A few dressed operators in place of all of T1 and T2: one C=S bond of thioacetaldehyde with the three bonds at C2 in one plane

Thioacetaldehyde (C₂H₄S, SMILES CC=S, with its heavy atoms numbered from the left), with the three bonds at C2 in one plane. Bond lengths in Å: C2–S 1.61. We keep 4 electrons in 5 localized RHF/cc-pVDZ orbitals, and freeze the other 28. Filled in the mean field: 1 = σ(C2–S), 2 = π(C2–S). Empty: 3 = π*(C2–S), 4 = σ*(C2–S), 5 = outer π(C2–S). Outer orbitals lie beyond the valence shells.

H = Σ h_pq E_pq + ½ Σ (pq|rs)(E_pq E_rs − δ_qr E_ps), where E_pq = a_p†a_q + b_p†b_q, and a and b annihilate up and down electrons. Our bounds are for this finite model, defined by these rounded integrals, with h_pq = h_qp, (pq|rs) = (qp|rs) = (rs|pq) and all others zero. All energies are in millihartree.
h11 = −2412, h22 = −1670, h33 = −1446, h44 = −1326, h55 = −832, h14 = −65, h23 = −71, h25 = −273, h35 = 20
(11|11) = 695, (11|22) = 457, (11|33) = 462, (11|44) = 566, (11|55) = 454, (22|22) = 408, (22|33) = 398, (22|44) = 419, (22|55) = 394, (33|33) = 462, (33|44) = 439, (33|55) = 360, (44|44) = 522, (44|55) = 415, (55|55) = 416
(12|12) = 53, (13|13) = 22, (14|14) = 122, (15|15) = 55, (23|23) = 112, (24|24) = 24, (25|25) = 60, (34|34) = 31, (35|35) = 26, (45|45) = 33
(11|14) = 58, (11|23) = 46, (11|25) = 126, (11|35) = −27, (22|23) = −6, (22|25) = 69, (22|35) = −18, (33|14) = 64, (33|23) = 67, (33|25) = 48, (33|35) = −25, (44|14) = 41, (44|23) = 25, (44|25) = 86, (44|35) = −19, (55|14) = −37, (55|23) = −41, (55|25) = 74, (55|35) = −10
(12|13) = 15, (12|15) = 49, (12|24) = −7, (12|34) = 34, (12|45) = −20, (13|15) = 6, (13|24) = 18, (13|34) = 15, (13|45) = 10, (14|23) = 89, (14|25) = −11, (14|35) = 3, (15|24) = −13, (15|34) = 27, (15|45) = −29, (23|25) = −5, (23|35) = −16, (24|45) = 20, (25|35) = −20, (34|45) = −8

Can we bound the energy E of the lowest singlet to within 0.2 with a few well-chosen sums of cubic operators? The variational 2-RDM (two-electron reduced density matrix) lower bound, or bootstrap, is a semidefinite program. Its unknowns are the one- and two-body moments (expectation values), and it minimizes ⟨H⟩ under conditions that the true state meets. The moments that it finds, the minimizer, need not be those of any state. They can be taken real, and averaged over spin rotations and the changes of orbitals' signs that leave H unchanged. We start with the sum rules ⟨N⟩ = 4, ⟨E_pq N⟩ = 4⟨E_pq⟩ and ⟨S²⟩ = 0, and with ⟨O†O⟩ ≥ 0 for every O that removes two electrons (the P condition), adds two (Q) or moves one (G). The three-index conditions T1 and T2 are large, so we impose them only on a few chosen operators, such as eigenvectors of their matrices at the current minimizer. Each can give a separate inequality, or a row of a small matrix, which covers their combinations too. At each step we try further conditions, shortlist them by their results, and from that list keep the cheapest that meets the target, or else the cheapest that gains at least nine tenths as much as the best.

For orbital 1, say, α1 = a1†a1, β1 = b1†b1, α1′ = 1 − α1, n1 = E11, m1 = 2 − n1, S1 is its spin, and z1 and d1 project on zero and double occupation. A configuration lists the number of electrons in each orbital. The upper bound comes from a trial state, here the lowest singlet eigenvector, at −5385.794. Its main configurations, with their weights rounded down, are 22000 95.1%, 20200 2.9%, 11110 0.98%, 21100 0.33%, 02020 0.31%, 20002 0.09%. Numbers are computed in floating point unless they are called proved. Proved bounds are rounded outwards. Unproved energies and gains can be off by 1 in their last digit, as we round them so that they add up. Working uses the printed numbers, an expectation value given without working uses the unrounded moments, and a 0 may be a small number rounded.

Step 1. P, Q and G give −5387.759, which leaves a gap of 1.965. We show a few of the moments, rounded, in units of 10⁻⁴. We mostly pick ones that differ a lot from the trial state's, or that a test below depends on.
moment | meaning | trial state | minimizer
m2 | holes in π(C2–S) | 756 | 810
n3 | electrons in π*(C2–S) | 731 | 781
z1 | σ(C2–S) empty | 40 | 52
z2 | π(C2–S) empty | 311 | 349
m2n3 | holes in π(C2–S) times electrons in π*(C2–S) | 1326 | 1451
E32² | a pair from π(C2–S) to π*(C2–S) | −3363 | −3476
E41E32 | electrons from σ(C2–S) to σ*(C2–S) and from π(C2–S) to π*(C2–S) | −1796 | −1856
Against the trial state, the minimizer changes the terms of H that move no electrons by +3.48. Among the others, it saves most on moving a pair from π(C2–S) to π*(C2–S) (−1.27), then two electrons from σ(C2–S) and π(C2–S) to π*(C2–S) and σ*(C2–S) (−1.23), then a pair from σ(C2–S) to σ*(C2–S) (−1.07).

Erdahl's T1 condition is ⟨O†O + OO†⟩ ≥ 0 for any sum O of products of three annihilators. The three-body terms cancel. T2 is like T1, but for products of a creator followed by two annihilators.
We count one eigenvector for each spin multiplet, and mark the quartets with a star. T1's lowest eigenvalues are −25, −20, −14, −11, −10, −7.1, −6.3, −5.2, −3.5. T2's lowest eigenvalues are −45, −38, −37, −32, −29, −27*, −27, −23*, −20. The lowest eigenvector of T2 begins 0.65 a2†a3b2 + 0.40 b2†b3b2 − 0.26 a1†a4b2 − 0.25 a2†b3a2 − 0.24 b1†b4b2. These terms carry 77% of its weight, and on their own give ⟨O†O + OO†⟩ = 254, so the small terms are what makes it negative.

To find the numbered tests, we scan thousands of simple three-index inequalities at the minimizer, and pick a few that it breaks, favouring short ones with a large estimated gain.

(1) This tests the amplitude for moving an electron from π(C2–S) to π*(C2–S) with the T2 operators u = b1†a1a4, v = b2†a2a4 and w = b3†a2a4, writing (u,v) for ⟨u†v + vu†⟩.
(u,u) = ⟨α1β1′α4 + α1′β1α4′⟩ = ⟨½ m1 − z1 + ⅔ S1·S4⟩ = ½(201) − 52 + ⅔(−60) = 8.5
(v,v) = ⟨α2β2′α4 + α2′β2α4′⟩ = ⟨½ m2 − z2 + ⅔ S2·S4⟩ = ½(810) − 349 + ⅔(26) ≈ 73
(w,w) = ⟨α2β3′α4 + α2′β3α4′⟩ = ⟨½ n4 + ¼ m2n3 − ¼ m2n4 − ¼ n3n4 + ⅓ S2·S3 + ⅓ S2·S4 + ⅓ S3·S4⟩ = ½(191) + ¼(1451) − ¼(153) − ¼(129) + ⅓(−72) + ⅓(26) + ⅓(−46) ≈ 357
(u,v) = ⟨−a1†b2†b1a2⟩ = ⟨⅔ S1·S2⟩ = ⅔(−40) ≈ −26.7
(u,w) = ⟨−a1†b3†b1a2⟩ = ⟨⅙ E32m1 − ⅓ E31E12⟩ = ⅙(12) − ⅓(−18) = 8
(v,w) = ⟨b3†b2α2′ − b3†b2α4⟩ = ⟨½ E32m2 − ⅓ E32n4 − ⅙ E42E34⟩ = ½(−195) − ⅓(11) − ⅙(14) = −103.5
For O = 8u + 4v + w, (O,O) = 64(8.5) + 16(73) + 357 + 64(−26.7) + 16(8) + 8(−103.5) ≈ −340, which is impossible. The trial state gives 80.

T2′ extends T2 by letting each of its two squares add its own single annihilators, on any of the same orbitals, to O. Three sets in braces give the orbitals for each of O's three factors. Eigenvectors halfway to the trial state are taken at the mean of its moments and the minimizer's. Hastings's perturbative operators are [T, a_p] for empty p and [T†, a_p] for filled p, where T = ½ Σ (pi|qj) E_pi E_qj/(ε_i + ε_j − ε_p − ε_q), over filled i, j and empty p, q, has the double excitations of first-order perturbation theory, and ε is the diagonal of the Fock matrix.
A condition's cost is its number of Lagrange multipliers: one for an equation or inequality, and r(r + 1)/2 for each spin block with r rows, which makes 1000 for P, Q and G. Its gain is the rise in the bound when we add it and solve again.
To search for good orbitals for a type of condition, we estimate the gains of many choices, solve with up to three of the most promising, and list the best. Other candidates may just take the orbitals of a numbered test. In all we solve with 14 conditions, and list 12.
condition | cost | gain
lowest T1 eigenvector | 1 | 0.229
(1) with any coefficients | 6 | 0.071
7 lowest T1 eigenvectors as separate inequalities | 7 | 0.435
7 lowest T2 eigenvectors as separate inequalities | 7 | 0.434
7 lowest T2 eigenvectors as one matrix | 22 | 0.492
7 lowest T2 eigenvectors halfway to the trial state as one matrix | 22 | 0.612
7 lowest T1 eigenvectors as one matrix | 28 | 0.588
7 lowest T1 eigenvectors halfway to the trial state as one matrix | 28 | 0.745
T2 on {2,3}†{2}{1,4} | 46 | 0.159
14 lowest T2 eigenvectors as one matrix | 81 | 0.857
T2′ on the commutators [H, a_p] | 120 | 0.000
T2′ on the perturbative operators | 120 | 0.047
We keep the 14 lowest T2 eigenvectors as one matrix, and the gap falls to 1.108.

Step 2.
moment | meaning | trial state | minimizer
d5 | outer π(C2–S) doubly occupied | 13 | 14
m1 | holes in σ(C2–S) | 183 | 195
n4 | electrons in σ*(C2–S) | 179 | 190
E12E54 | electrons from π(C2–S) to σ(C2–S) and from σ*(C2–S) to outer π(C2–S) | 12 | 19
E41E32 | electrons from σ(C2–S) to σ*(C2–S) and from π(C2–S) to π*(C2–S) | −1796 | −1858

T1's lowest eigenvalues are −8.4, −5.3, −4.7, −4.3, −3.4, −3.1, −1.9, −1.1, −0.3. T2's lowest eigenvalues are −14, −13, −12, −11, −8.4, −8.3, −8.2*, −7.4, −7.4.

(2) This tests the amplitude for moving two electrons from π(C2–S) and σ*(C2–S) to σ(C2–S) and outer π(C2–S) with the T2 operators u = b5†b1a5, v = b5†a2b4 and w = b5†b2a4.
(u,u) = ⟨β1α5β5′ + β1′α5′β5⟩ = ⟨½ n5 − d5 − ⅔ S1·S5⟩ = ½(29) − 14 − ⅔(0) = 0.5
(v,v) = ⟨α2β4β5′ + α2′β4′β5⟩ = ⟨½ n4 − ¼ m2n4 + ¼ m2n5 − ¼ n4n5 − ⅓ S2·S4 + ⅓ S2·S5 − ⅓ S4·S5⟩ = ½(190) − ¼(137) + ¼(46) − ¼(12) − ⅓(27) + ⅓(0) − ⅓(0) ≈ 60
(w,w) = ⟨β2α4β5′ + β2′α4′β5⟩ = ⟨½ n4 − ¼ m2n4 + ¼ m2n5 − ¼ n4n5 − ⅓ S2·S4 − ⅓ S2·S5 + ⅓ S4·S5⟩ = ½(190) − ¼(137) + ¼(46) − ¼(12) − ⅓(27) − ⅓(0) + ⅓(0) ≈ 60
(u,v) = ⟨−a5†b1†b4a2⟩ = ⟨−⅙ E12E54 − ⅓ E52E14⟩ = −⅙(19) − ⅓(4) = −4.5
(u,w) = ⟨a5†b1†b2a4⟩ = ⟨⅓ E12E54 + ⅙ E52E14⟩ = ⅓(19) + ⅙(4) = 7
(v,w) = ⟨−a2†b4†b2a4⟩ = ⟨⅔ S2·S4⟩ = ⅔(27) = 18
For O = 8u + v − w, (O,O) = 64(0.5) + 60 + 60 + 16(−4.5) − 16(7) − 2(18) = −68, which is impossible. The trial state gives 55.

We solve with 12 conditions, and list 10.
condition | cost | gain
lowest T1 eigenvector | 1 | 0.198
(2) with any coefficients | 6 | 0.021
7 lowest T1 eigenvectors as separate inequalities | 7 | 0.263
7 lowest T2 eigenvectors as separate inequalities | 7 | 0.291
14 lowest T2 eigenvectors as separate inequalities | 14 | 0.347
7 lowest T2 eigenvectors as one matrix | 22 | 0.323
7 lowest T1 eigenvectors as one matrix | 28 | 0.323
7 lowest T1 eigenvectors halfway to the trial state as one matrix | 28 | 0.374
T2 on {3,5}†{2}{2,3,5} | 65 | 0.057
7 lowest T2 eigenvectors in one matrix with those kept | 177 | 0.408
We keep the 7 lowest T1 eigenvectors halfway to the trial state as one matrix, and the gap falls to 0.734.

Step 3. The unit is now 10⁻⁵.
moment | meaning | trial state | minimizer
m1 | holes in σ(C2–S) | 1833 | 1929
S1·S4 | spin correlation of σ(C2–S) and σ*(C2–S) | −613 | −705
E51² | a pair from σ(C2–S) to outer π(C2–S) | −3994 | −4374
E41E32 | electrons from σ(C2–S) to σ*(C2–S) and from π(C2–S) to π*(C2–S) | −17962 | −19182
E43E54 | electrons from π*(C2–S) to σ*(C2–S) and from σ*(C2–S) to outer π(C2–S) | −103 | −132

T1's lowest eigenvalues are −24, −21, −18, −14, −7.2, −6.1, −5.5, −1.3. T2's lowest eigenvalues are −67, −58, −56, −53, −49, −48, −43, −42, −41. The lowest eigenvector of T2 begins 0.43 a3†b3a2 + 0.41 b3†b3b2 − 0.30 a1†a3b1 − 0.27 a3†b3a3 − 0.23 a3†b4a1. These terms carry 57% of its weight, and on their own give ⟨O†O + OO†⟩ = 1699.

(3) This tests the amplitude for moving an electron from π*(C2–S) to outer π(C2–S) with the T2 operators u = b5†a3a5, v = b4†a4a5 and w = b1†a1a5.
(u,u) = ⟨α3α5β5′ + α3′α5′β5⟩ = ⟨½ n5 − d5 + ⅔ S3·S5⟩ = ½(285) − 138 + ⅔(−5) ≈ 1.2
(v,v) = ⟨α4β4′α5 + α4′β4α5′⟩ = ⟨½ n4 − d4 + ⅔ S4·S5⟩ = ½(1874) − 376 + ⅔(−7) ≈ 556
(w,w) = ⟨α1β1′α5 + α1′β1α5′⟩ = ⟨½ m1 − z1 + ⅔ S1·S5⟩ = ½(1929) − 408 + ⅔(1) ≈ 557
(u,v) = ⟨−a4†b5†b4a3⟩ = ⟨−⅙ E53n4 − ⅓ E43E54⟩ = −⅙(−117) − ⅓(−132) = 63.5
(u,w) = ⟨−a1†b5†b1a3⟩ = ⟨⅙ E53m1 − ⅓ E51E13⟩ = ⅙(−100) − ⅓(20) ≈ −23.3
(v,w) = ⟨−a1†b4†b1a4⟩ = ⟨⅔ S1·S4⟩ = ⅔(−705) = −470
For O = 12u − 3v − 2w, (O,O) = 144(1.2) + 9(556) + 4(557) − 72(63.5) − 48(−23.3) + 12(−470) ≈ −1689, which is impossible. The trial state gives 446. Mixing in 1689/2135 ≈ 79% of the trial state would repair it, so alone it can close at most that much of the gap.

We solve with 11 conditions, and list 10.
condition | cost | gain
(3) alone | 1 | 0.024
7 lowest T1 eigenvectors as separate inequalities | 7 | 0.047
7 lowest T2 eigenvectors as separate inequalities | 7 | 0.112
8 lowest T1 eigenvectors as separate inequalities | 8 | 0.047
7 lowest T2 eigenvectors halfway to the trial state as one matrix | 22 | 0.161
7 lowest T1 eigenvectors as one matrix | 28 | 0.052
7 lowest T2 eigenvectors as one matrix | 28 | 0.135
T2 on {3,5}†{4}{3,5} | 46 | 0.036
7 lowest T1 eigenvectors in one matrix with those kept | 105 | 0.084
7 lowest T2 eigenvectors in one matrix with those kept | 193 | 0.198
We keep the 7 lowest T2 eigenvectors in one matrix with those kept, and the gap falls to 0.536.

Step 4. The unit is now 10⁻⁴.
moment | meaning | trial state | minimizer
d3 | π*(C2–S) doubly occupied | 299 | 306
m2 | holes in π(C2–S) | 756 | 772
n3 | electrons in π*(C2–S) | 731 | 750
E32m2 | an electron from π(C2–S) to π*(C2–S), times holes in π(C2–S) | −159 | −170
E31E42 | electrons from σ(C2–S) to π*(C2–S) and from π(C2–S) to σ*(C2–S) | 223 | 185
Against the trial state, the minimizer changes the terms of H that move no electrons by +0.98. Among the others, it saves most on moving two electrons from σ(C2–S) and π(C2–S) to π*(C2–S) and σ*(C2–S) (−0.45), then a pair from σ(C2–S) to σ*(C2–S) (−0.41), then a pair from π(C2–S) to π*(C2–S) (−0.37).

T1's lowest eigenvalues are −1.5, −1.4, −1.3, −1.0, −0.6, −0.5, −0.2. T2's lowest eigenvalues are −3.4, −3.2, −2.9, −2.7, −2.7, −2.5, −2.2, −2.2, −2.0*. The lowest eigenvector of T2 begins 0.37 b4†b3b2 − 0.36 a1†b2a2 + 0.29 a4†a3b2 + 0.23 a1†b3a2 + 0.20 a4†a4b1. These terms carry 44% of its weight, and on their own give ⟨O†O + OO†⟩ = 13.

(4) This tests the amplitude for moving an electron from π(C2–S) to π*(C2–S) with the T2 operators u = b3†a2a3, v = b1†a1a2 and w = b2†a2a3.
(u,u) = ⟨α2α3β3′ + α2′α3′β3⟩ = ⟨½ n3 − d3 + ⅔ S2·S3⟩ = ½(750) − 306 + ⅔(−87) = 11
(v,v) = ⟨α1β1′α2 + α1′β1α2′⟩ = ⟨½ m1 − z1 + ⅔ S1·S2⟩ = ½(189) − 42 + ⅔(−42) = 24.5
(w,w) = ⟨α2β2′α3 + α2′β2α3′⟩ = ⟨½ m2 − z2 + ⅔ S2·S3⟩ = ½(772) − 316 + ⅔(−87) = 12
(u,v) = ⟨a1†b3†b1a3⟩ = ⟨−⅔ S1·S3⟩ = −⅔(25) ≈ −16.7
(u,w) = ⟨b3†b2α2′ − b3†b2α3⟩ = ⟨−½ E32n3 + ½ E32m2⟩ = −½(−169) + ½(−170) = −0.5
(v,w) = ⟨a3†b1†b2a1⟩ = ⟨−⅙ E32m1 + ⅓ E31E12⟩ = −⅙(6) + ⅓(−13) ≈ −5.3
For O = 3u + 2v + w, (O,O) = 9(11) + 4(24.5) + 12 + 12(−16.7) + 6(−0.5) + 4(−5.3) = −15.6, which is impossible. The trial state gives 4.8. So alone it can close at most 15.6/20.4 ≈ 76% of the gap.

condition | cost | gain
lowest T1 eigenvector | 1 | 0.012
lowest T2 eigenvector | 1 | 0.050
(4) alone | 1 | 0.011
7 lowest T1 eigenvectors as separate inequalities | 7 | 0.035
7 lowest T2 eigenvectors as separate inequalities | 7 | 0.088
7 lowest T1 eigenvectors as one matrix | 28 | 0.041
7 lowest T2 eigenvectors as one matrix | 28 | 0.119
T1 on {1}{2,5}{2,3,5} | 42 | 0.008
7 lowest T1 eigenvectors in one matrix with those kept | 105 | 0.061
7 lowest T2 eigenvectors in one matrix with those kept | 354 | 0.193
We keep the 7 lowest T2 eigenvectors in one matrix with those kept, and the gap falls to 0.343.

Step 5. The unit is now 10⁻⁵.
moment | meaning | trial state | minimizer
m2 | holes in π(C2–S) | 7560 | 8047
n3 | electrons in π*(C2–S) | 7313 | 7790
n5 | electrons in outer π(C2–S) | 291 | 268
E32² | a pair from π(C2–S) to π*(C2–S) | −33627 | −34842
E41E35 | electrons from σ(C2–S) to σ*(C2–S) and from outer π(C2–S) to π*(C2–S) | −29 | 8

T1's lowest eigenvalues are −8.0, −7.1, −4.9, −4.8, −2.4, −0.9. T2's lowest eigenvalues are −24, −22, −20, −19, −18*, −18, −18, −15, −14. The lowest eigenvector of T2 begins 0.34 a2†b4a1 − 0.25 a3†b4a1 + 0.24 a3†b3a2 + 0.23 b2†b4b1 − 0.21 a5†b5a2. These terms carry 33% of its weight, and on their own give ⟨O†O + OO†⟩ = 264.

(5) This tests the amplitude for moving an electron from π*(C2–S) to outer π(C2–S) with the T2 operators u = b5†a1a5, v = b5†a4a5 and w = b3†a1a5.
(u,u) = ⟨α1α5β5′ + α1′α5′β5⟩ = ⟨½ n5 − d5 + ⅔ S1·S5⟩ = ½(268) − 131 + ⅔(−4) ≈ 0.3
(v,v) = ⟨α4α5β5′ + α4′α5′β5⟩ = ⟨½ n5 − d5 + ⅔ S4·S5⟩ = ½(268) − 131 + ⅔(−4) ≈ 0.3
(w,w) = ⟨α1β3′α5 + α1′β3α5′⟩ = ⟨½ n5 + ¼ m1n3 − ¼ m1n5 − ¼ n3n5 + ⅓ S1·S3 + ⅓ S1·S5 + ⅓ S3·S5⟩ = ½(268) + ¼(1182) − ¼(197) − ¼(31) + ⅓(233) + ⅓(−4) + ⅓(2) = 449.5
(u,v) = ⟨a4†a1α5 − a4†a1β5⟩ = ⟨−⅙ E41n5 − ⅓ E51E45⟩ = −⅙(12) − ⅓(−3) = −1
(u,w) = ⟨b5†b3α1′ − b5†b3α5⟩ = ⟨−½ E53n5 + ⅓ E53m1 − ⅙ E51E13⟩ = −½(30) + ⅓(−60) − ⅙(18) = −38
(v,w) = ⟨−a4†b3†b5a1⟩ = ⟨−⅙ E31E45 − ⅓ E41E35⟩ = −⅙(2) − ⅓(8) = −3
For O = 11u + 4v + w, (O,O) = 121(0.3) + 16(0.3) + 449.5 + 88(−1) + 22(−38) + 8(−3) ≈ −457, which is impossible. The trial state gives 608. So alone it can close at most 457/1065 ≈ 43% of the gap.

condition | cost | gain
lowest T1 eigenvector | 1 | 0.003
(5) alone | 1 | 0.005
6 lowest T1 eigenvectors as separate inequalities | 6 | 0.010
7 lowest T2 eigenvectors as separate inequalities | 7 | 0.045
6 lowest T1 eigenvectors as one matrix | 21 | 0.012
7 lowest T2 eigenvectors as one matrix | 22 | 0.049
7 lowest T2 eigenvectors halfway to the trial state as one matrix | 22 | 0.071
6 lowest T1 eigenvectors in one matrix with those kept | 91 | 0.021
7 lowest T2 eigenvectors in one matrix with those kept | 534 | 0.089
We keep the 7 lowest T2 eigenvectors in one matrix with those kept, and the gap falls to 0.254.

Step 6.
moment | meaning | trial state | minimizer
n3 | electrons in π*(C2–S) | 7313 | 7210
n5 | electrons in outer π(C2–S) | 291 | 276
S2·S3 | spin correlation of π(C2–S) and π*(C2–S) | −839 | −752
E41E23 | electrons from σ(C2–S) to σ*(C2–S) and from π*(C2–S) to π(C2–S) | 4002 | 3917
E52E14 | electrons from π(C2–S) to outer π(C2–S) and from σ*(C2–S) to σ(C2–S) | 35 | −13

T1's lowest eigenvalues are −6.6, −4.3, −2.5. T2's lowest eigenvalues are −16, −15, −13, −11, −11*, −11, −11, −9.3, −8.8*. The lowest eigenvector of T2 begins 0.57 a5†b5a2 − 0.34 a5†b3a3 − 0.33 a5†a5b2 − 0.24 a5†b5a3 + 0.24 b5†b5b2. These terms carry 66% of its weight, and on their own give ⟨O†O + OO†⟩ = 384.

(6) This tests the amplitude for moving two electrons from σ(C2–S) and π*(C2–S) to π(C2–S) and σ*(C2–S) with the T2 operators u = b5†a1a5, v = b5†a2a4 and w = b5†a1a3.
(u,u) = ⟨α1α5β5′ + α1′α5′β5⟩ = ⟨½ n5 − d5 + ⅔ S1·S5⟩ = 2
(v,v) = ⟨α2α4β5′ + α2′α4′β5⟩ = ⟨½ n4 − ¼ m2n4 + ¼ m2n5 − ¼ n4n5 + ⅓ S2·S4 + ⅓ S2·S5 + ⅓ S4·S5⟩ = 730
(w,w) = ⟨α1α3β5′ + α1′α3′β5⟩ = ⟨½ n3 − ¼ m1n3 + ¼ m1n5 − ¼ n3n5 + ⅓ S1·S3 + ⅓ S1·S5 + ⅓ S3·S5⟩ = 3429
(u,v) = ⟨a1†a5†a4a2⟩ = ⟨⅙ E12E54 − ⅙ E52E14⟩ = 26
(u,w) = ⟨a5†a3 − a5†a3α1′ − a5†a3β5⟩ = ⟨½ E53 − ½ E53n5 − ⅙ E53m1 − ⅙ E51E13⟩ = 32
(v,w) = ⟨a2†a4†a3a1⟩ = ⟨⅙ E21E43 − ⅙ E41E23⟩ = −1242
For O = 17u − 2v − w, (O,O) = 289(2) + 4(730) + 3429 − 68(26) − 34(32) + 4(−1242) = −897, which is impossible. The trial state gives 954. So alone it can close at most 897/1851 ≈ 48% of the gap.

condition | cost | gain
lowest T1 eigenvector | 1 | 0.008
lowest T2 eigenvector | 1 | 0.016
(6) alone | 1 | 0.004
3 lowest T1 eigenvectors as separate inequalities | 3 | 0.010
3 lowest T1 eigenvectors as one matrix | 6 | 0.011
7 lowest T2 eigenvectors as separate inequalities | 7 | 0.040
7 lowest T2 eigenvectors as one matrix | 22 | 0.046
T2 on {5}†{2,3}{2,3,5} | 42 | 0.003
3 lowest T1 eigenvectors in one matrix with those kept | 55 | 0.012
7 lowest T2 eigenvectors in one matrix with those kept | 751 | 0.076
We keep the 7 lowest T2 eigenvectors in one matrix with those kept, and the gap falls to 0.178.

These six additions cost 1941, and meet the target. Leaving out each addition in turn would lose 0.000, 0.000, 0.000, 0.000, 0.000 and 0.076. So step 5's addition, the costliest that the target can spare, could now be dropped, which would save 534 and leave a gap of 0.178. For comparison, P, Q and G would leave 0.664 with all of T1 at a cost of 875, or 0.016 with all of T2′ at a cost of 10455.

For the conditions that we kept, the Lagrange multipliers write H as a constant plus terms with nonnegative expectation values (a sum-of-squares certificate, too long to print). Rounding them and the trial state, checking in exact arithmetic and rounding the result outwards proves −5385.972 ≤ E ≤ −5385.794.
Evaluating the certificate in the trial state shows where the remaining gap is, rounded so as to add up: 0.010 in P, 0.003 in Q, 0.057 in G, 0.002 in step 2's addition, 0.009 in step 5's addition and 0.097 in step 6's addition. The other conditions have under 0.001 each.